Cluster expansion of a lattice gas on the close-packed bilayer: how to share the energy among clusters

The infinite close-packed bilayer consists of the integer points (x, y, z) with z = 0 or 1 and x − y ≡ z mod 3, with metric R² = x² + xy + y² + 2z². Each site has an occupation n = 0 or 1, and H = Σ V nᵢnⱼ + Σ W nᵢnⱼnₖ + Σ Y nᵢnⱼnₖnₗ − Σ μ nᵢ, counting each pair once, with couplings labelled by symmetry class. W acts on every image of the equilateral triangle (0,0,0), (1,1,0), (−1,2,0) (1 per site). Y acts on every image of the regular tetrahedron (2,−1,0), (0,0,0), (1,1,0), (1,0,1) (1 per site).

class | R² | example | pairs per site
1 | 3 | (0,0,0) to (1,1,0), Δz = 0 | 3
1′ | 3 | (0,0,0) to (1,0,1), Δz = ±1 | 3/2
2 | 6 | (0,0,0) to (0,2,1) | 3/2

Bound the ground-state energy per site, E₀, for (V₁, V₁′, V₂, W, Y, μ) = (8, 2, 3, 4, −2, 40), (6, 3, 5, −1, −2, 20) and (8, 5, 1, −2, −3, 7).

With spatial averages θ = ⟨n⟩, P = ⟨nᵢnⱼ⟩, T = ⟨nᵢnⱼnₖ⟩ and U = ⟨nᵢnⱼnₖnₗ⟩, the energy per site is E = 3V₁P₁ + (3/2)V₁′P₁′ + (3/2)V₂P₂ + WT + YU − μθ. If a cluster's energy ε averages to E over its symmetry images, then E₀ ≥ min ε. Equal shares divide each coefficient by the number of such terms in the cluster. Optimized shares, from a linear program, move weight between terms that are congruent under the lattice's symmetries. Consistent marginals also allow differences of congruent products that are not in H, which average to zero too. Every bound is checked exactly on all states. The clusters need not be nested, and a site's letter also stands for its value.

sites | cluster | terms in θ, P₁, P₁′, P₂, T, U | states up to symmetry
7 | a (1,−2,0), b (2,−1,0), c (0,0,0), d (3,0,0), e (1,1,0), f (−1,2,0), g (1,0,1) | 7, 9, 3, 3, 3, 1 | 40
8 | a (2,−1,0), b (0,0,0), c (3,0,0), d (1,1,0), e (0,−1,1), f (−2,0,1), g (1,0,1), k (−1,1,1) | 8, 10, 5, 4, 2, 2 | 88
10 | a (2,−1,0), b (0,0,0), c (3,0,0), d (1,1,0), e (−1,2,0), f (2,2,0), g (0,3,0), k (1,0,1), l (2,1,1), m (0,2,1) | 10, 15, 9, 6, 3, 4 | 208
12 | a (2,−1,0), b (0,0,0), c (−2,1,0), d (1,1,0), e (−1,2,0), f (0,3,0), g (0,−1,1), k (1,0,1), l (−1,1,1), m (2,1,1), o (0,2,1), p (−2,3,1) | 12, 18, 12, 9, 2, 6 | 430

The 7-site cluster can be checked by hand. The table below lists its states up to symmetry, with their sums of the terms in θ, P₁, P₁′, P₂, T, U, and their energies.
For (8, 2, 3, 4, −2, 40), equal shares for (θ, P₁, P₁′, P₂, T, U) are (−40/7, 8/3, 1, 3/2, 4/3, −2), which gives ε₁ ≥ −257/14. Adding (5/7)g + (122/63)(a + d + f) − (137/63)(b + c + e) − (13/18)(ab + ac + bd + cf + de + ef) + (13/9)(bc + be + ce), which averages to 0, gives ε₁′ ≥ −46/3.
For (6, 3, 5, −1, −2, 20), equal shares are (−20/7, 2, 3/2, 5/2, −1/3, −2), which gives ε₂ ≥ −60/7. Adding −(69/140)g + (141/140)(a + d + f) − (59/70)(b + c + e) − (1/10)(ab + ac + bd + cf + de + ef) + (1/5)(bc + be + ce), which averages to 0, gives ε₂′ ≥ −111/20.
For (8, 5, 1, −2, −3, 7), equal shares are (−1, 8/3, 5/2, 1/2, −2/3, −3), which gives ε₃ ≥ −3. Adding −(3/4)g + (1/2)(a + d + f) − (1/4)(b + c + e), which averages to 0, gives ε₃′ ≥ −7/4.

abcdefg | sums of its terms | 42ε₁ | 18ε₁′ | 42ε₂ | 60ε₂′ | 6ε₃ | 12ε₃′
0000000 | 0, 0, 0, 0, 0, 0 | 0 | 0 | 0 | 0 | 0 | 0
0000001 | 1, 0, 0, 0, 0, 0 | −240 | −90 | −120 | −201 | −6 | −21
0000010 | 1, 0, 0, 0, 0, 0 | −240 | −68 | −120 | −111 | −6 | −6
0000011 | 2, 0, 0, 1, 0, 0 | −417 | −131 | −135 | −162 | −9 | −21
0000100 | 1, 0, 0, 0, 0, 0 | −240 | −142 | −120 | −222 | −6 | −15
0000101 | 2, 0, 1, 0, 0, 0 | −438 | −214 | −177 | −333 | 3 | −6
0000110 | 2, 1, 0, 0, 0, 0 | −368 | −175 | −156 | −219 | 4 | 11
0000111 | 3, 1, 1, 1, 0, 0 | −503 | −220 | −108 | −180 | 16 | 26
0001010 | 2, 0, 0, 0, 0, 0 | −480 | −136 | −240 | −222 | −12 | −12
0001011 | 3, 0, 0, 2, 0, 0 | −594 | −172 | −150 | −123 | −12 | −21
0001110 | 3, 2, 0, 0, 0, 0 | −496 | −208 | −192 | −216 | 14 | 37
0001111 | 4, 2, 1, 2, 0, 0 | −568 | −226 | −39 | −27 | 29 | 58
0010100 | 2, 1, 0, 0, 0, 0 | −368 | −210 | −156 | −312 | 4 | 2
0010101 | 3, 1, 2, 0, 0, 0 | −524 | −264 | −150 | −333 | 28 | 41
0010110 | 3, 3, 0, 0, 1, 0 | −328 | −184 | −122 | −215 | 26 | 52
0010111 | 4, 3, 2, 1, 1, 0 | −421 | −211 | −11 | −86 | 53 | 97
0011000 | 2, 0, 0, 0, 0, 0 | −480 | −210 | −240 | −333 | −12 | −21
0011001 | 3, 0, 1, 1, 0, 0 | −615 | −255 | −192 | −294 | 0 | −6
0011010 | 3, 1, 0, 0, 0, 0 | −608 | −243 | −276 | −330 | −2 | 5
0011011 | 4, 1, 1, 2, 0, 0 | −680 | −261 | −123 | −141 | 13 | 26
0011100 | 3, 2, 0, 0, 0, 0 | −496 | −243 | −192 | −309 | 14 | 28
0011101 | 4, 2, 2, 1, 0, 0 | −589 | −270 | −81 | −180 | 41 | 73
0011110 | 4, 4, 0, 0, 1, 0 | −456 | −217 | −158 | −212 | 36 | 78
0011111 | 5, 4, 2, 2, 1, 0 | −486 | −217 | 58 | 67 | 66 | 129
0110100 | 3, 3, 0, 0, 0, 0 | −384 | −204 | −108 | −270 | 30 | 51
0110101 | 4, 3, 3, 0, 0, 1 | −582 | −276 | −123 | −321 | 51 | 84
0110110 | 4, 5, 0, 0, 1, 0 | −344 | −178 | −74 | −173 | 52 | 101
0110111 | 5, 5, 3, 1, 1, 1 | −479 | −223 | 16 | −74 | 76 | 140
0111010 | 4, 3, 0, 0, 0, 0 | −624 | −276 | −228 | −306 | 24 | 54
0111011 | 5, 3, 2, 2, 0, 0 | −654 | −276 | −12 | −27 | 54 | 105
0111110 | 5, 7, 0, 0, 2, 0 | −304 | −152 | −40 | −76 | 74 | 151
0111111 | 6, 7, 3, 2, 2, 1 | −376 | −170 | 155 | 173 | 101 | 196
1001010 | 3, 0, 0, 0, 0, 0 | −720 | −204 | −360 | −333 | −18 | −18
1001011 | 4, 0, 0, 3, 0, 0 | −771 | −213 | −165 | −84 | −15 | −21
1001110 | 4, 2, 0, 0, 0, 0 | −736 | −276 | −312 | −327 | 8 | 31
1001111 | 5, 2, 1, 3, 0, 0 | −745 | −267 | −54 | 12 | 26 | 58
1011110 | 5, 5, 0, 0, 1, 0 | −584 | −250 | −194 | −209 | 46 | 104
1011111 | 6, 5, 2, 3, 1, 0 | −551 | −223 | 127 | 220 | 79 | 161
1111110 | 6, 9, 0, 0, 3, 0 | −264 | −126 | −6 | 21 | 96 | 201
1111111 | 7, 9, 3, 3, 3, 1 | −273 | −117 | 294 | 420 | 126 | 252

For (8, 2, 3, 4, −2, 40), take vacancies only where x + y ≡ 0 mod 3 (6-site cell). Its moments (θ, P₁, P₁′, P₂, T, U) are (2/3, 1/3, 4/9, 4/9, 0, 0), so E₀ ≤ −46/3. The table gives a lowest state of each cluster under equal shares, and its lower bounds. Gaps, in brackets, are relative to the ordering energy (a uniformly random configuration’s energy minus this one’s), −47/4 + 46/3 = 43/12. An entry “same” repeats the bound to its left.

sites | lowest state | equal | optimized | marginals
7 | 1001011 | −257/14 (84%) | −46/3 | same
8 | 01100110 | −343/20 (51%) | −553/36 (0.78%) | −46/3
10 | 0110111110 | −67/4 (40%) | −46/3 | same
12 | 101011100111 | −211/12 (63%) | −46/3 | same

So E₀ = −46/3. On 7 sites equal shares pick 1001011, which, averaged over the cluster's symmetries, gives ⟨b⟩ = 0 but ⟨g⟩ = 1, although these are congruent. On 8 sites optimized shares still allow 00111100 (1/9), 01010110 (1/9), 01011010 (1/18), 01111001 (4/9), 01111110 (2/9) and 10011001 (1/18), which give ⟨adg⟩ = 2/9 but ⟨abg⟩ = 1/6.

For (6, 3, 5, −1, −2, 20), take particles only where x + y + z ≡ 0 mod 2 (4-site cell). Its moments are (1/2, 1/6, 1/3, 0, 0, 0), so E₀ ≤ −11/2. Gaps, in brackets, are relative to the ordering energy, −11/4 + 11/2 = 11/4.

sites | lowest state | equal | optimized | marginals
7 | 1001010 | −60/7 (112%) | −111/20 (1.8%) | same
8 | 00010110 | −33/5 (40%) | −217/38 (7.7%) | −111/20 (1.8%)
10 | 0110110010 | −33/5 (40%) | −11/2 | same
12 | 000110100101 | −79/12 (39%) | −11/2 | same

So E₀ = −11/2. On 7 sites equal shares pick 1001010, which gives ⟨a⟩ = 1 but ⟨g⟩ = 0.

For (8, 5, 1, −2, −3, 7), take particles only where y + 2z ≡ 0 mod 4 (8-site cell). Its moments are (1/4, 0, 0, 1/6, 0, 0), so E₀ ≤ −3/2. Gaps, in brackets, are relative to the ordering energy, 69/16 + 3/2 = 93/16. Consistent marginals gain nothing over optimized shares on these clusters.

sites | lowest state | equal | optimized
7 | 1001010 | −3 (26%) | −7/4 (4.3%)
8 | 00100110 | −9/4 (13%) | −7/4 (4.3%)
10 | 0110001000 | −21/10 (10%) | −25/16 (1.1%)
12 | 101001100101 | −5/2 (17%) | −3/2

So E₀ = −3/2.

The linear programs for the two largest clusters took 0.09 s on 10 sites and 0.1 s on 12 sites.